The total spin of the ground state of a Heisenberg magnet on a graph of six sites and eight bonds

Site i has spin sᵢ and spin vector Sᵢ (ħ = 1). How large can the total spin of a ground state be, and how much does a larger spin cost?
  (a) H = 2S₁·S₂ + 2S₂·S₃ + S₂·S₄ + S₃·S₄ + S₃·S₅ + S₄·S₅ + 2S₄·S₆ + S₅·S₆, with all spins 1/2
  (b) H = S₁·S₂ + S₂·S₃ + S₂·S₄ + S₃·S₄ + S₃·S₅ + S₄·S₅ + S₄·S₆ + S₅·S₆, with all spins 1

(a) First take a + 3b − 2c, where a = (1,2)(3,4)(5,6), b = (1,2)(3,5)(4,6), c = (1,5)(2,3)(4,6) are products of singlets (↑↓ − ↓↑)/√2. Between two of them, Sᵢ·Sⱼ is −3/4 or 3/4 times the overlap if their bonds link i to j in an odd or even number of steps, and otherwise 0. So
  ⟨a|H|a⟩ = (3/4)(−2 − 1 − 1) = −3
  ⟨a|b⟩ = 1/2, ⟨a|H|b⟩ = (3/8)(−2 − 1 − 1 + 1 − 2 − 1) = −9/4
  ⟨a|c⟩ = −1/4, ⟨a|H|c⟩ = (−3/16)(−2 − 2 + 1 − 1 − 1 + 1 − 2 − 1) = 21/16
  ⟨b|H|b⟩ = (3/4)(−2 − 1 − 2) = −15/4
  ⟨b|c⟩ = −1/2, ⟨b|H|c⟩ = (−3/8)(−2 − 2 − 1 − 2) = 21/8
  ⟨c|H|c⟩ = (3/4)(−2 − 2) = −3
and ⟨H⟩ = [−3 + 6·(−9/4) − 4·(21/16) + 9·(−15/4) − 12·(21/8) + 4·(−3)]/[1 + 6·(1/2) − 4·(−1/4) + 9 − 12·(−1/2) + 4] = −33/8 = −4.125.

If the spins of two groups of sites add up to p ≥ q, the scalar product of their spin vectors is at least −q(p + 1). Over all pairs of a group with total spin S, Σ Sᵢ·Sⱼ = [S(S+1) − Σ sᵢ(sᵢ+1)]/2. Two groups of sites whose spins add up to p and q have, at total spin S, a scalar product of at least [S(S+1) − p(p+1) − q(q+1)]/2. When a block's field μ equals one of its allowed values of S, S(S+1)/2 − μS is least there. A multiplet of spin 1 or more has a member with Σᵢ Sᵢᶻ ≥ 1. On it, write H as the sum of the left sides in
  S₁·S₂ − (S₁ + S₂)ᶻ ≥ (2 − 2·(3/4))/2 − 1 = −3/4
  S₃·S₅ − (S₃ + S₅)ᶻ ≥ −3/4
  S₄·S₆ − (S₄ + S₆)ᶻ ≥ −3/4
  S₂·(S₁ + S₃) ≥ −(1/2)·2 = −1
  S₂·S₃ + S₂·S₄ + S₃·S₄ ≥ (3/4 − 3·(3/4))/2 = −3/4
  S₄·S₅ + S₄·S₆ + S₅·S₆ ≥ −3/4
  Σᵢ Sᵢᶻ ≥ 1
The shared terms add up: 1 + 1 = 2 for S₁·S₂, S₄·S₆, S₂·S₃; −1 + 1 = 0 for S₁ᶻ, S₂ᶻ, S₃ᶻ, S₅ᶻ, S₄ᶻ, S₆ᶻ. So its energy is at least −15/4 = −3.75.

Every ground state therefore has spin 0, and reaching spin 1 costs at least −15/4 + 33/8 = 3/8 = 0.375. Numerically (uncertified) the two energies are −4.144 and −3.403, so that is 51% of the true cost.

(b) First take the state with
  S₃ + S₆ (spin 2) and S₄ + S₅ (spin 2) coupled to spin 0, with scalar product −6
  the singlet S₁·S₂ = −2
In a group of sites at its largest spin p, Sᵢ acts as sᵢ/p times the group's spin, and an inner bond gives sᵢsⱼ. A bond between separate factors of the state gives ⟨Sᵢᶻ⟩⟨Sⱼᶻ⟩. This gives ⟨H⟩ = −2 − 3/2 − 3/2 + 1 − 3/2 − 3/2 = −7.

A multiplet of spin 3 or more has a member with Σᵢ Sᵢᶻ ≥ 3. On it, write H as the sum of the left sides in
  −S₁ᶻ ≥ −1
  −S₆ᶻ ≥ −1
  S₁·S₂ − (S₁ + S₂)ᶻ ≥ (2 − 2·2)/2 − 1 = −2
  S₃·S₅ − (S₃ + S₅)ᶻ ≥ −2
  S₂·S₃ + S₂·S₄ + S₃·S₄ − (S₂ + S₃ + S₄)ᶻ ≥ (2 − 3·2)/2 − 1 = −3
  S₄·S₅ + S₄·S₆ + S₅·S₆ − (S₄ + S₅ + S₆)ᶻ ≥ −3
  2Σᵢ Sᵢᶻ ≥ 6
Here −1 − 1 + 2 = 0 for S₁ᶻ, S₆ᶻ, S₂ᶻ, S₃ᶻ, S₅ᶻ, S₄ᶻ. So its energy is at least −6.

Every ground state therefore has spin at most 2, and reaching spin 3 costs at least −6 + 7 = 1. Numerically the two energies are −7.373 and −3.987, so that is 30% of the true cost.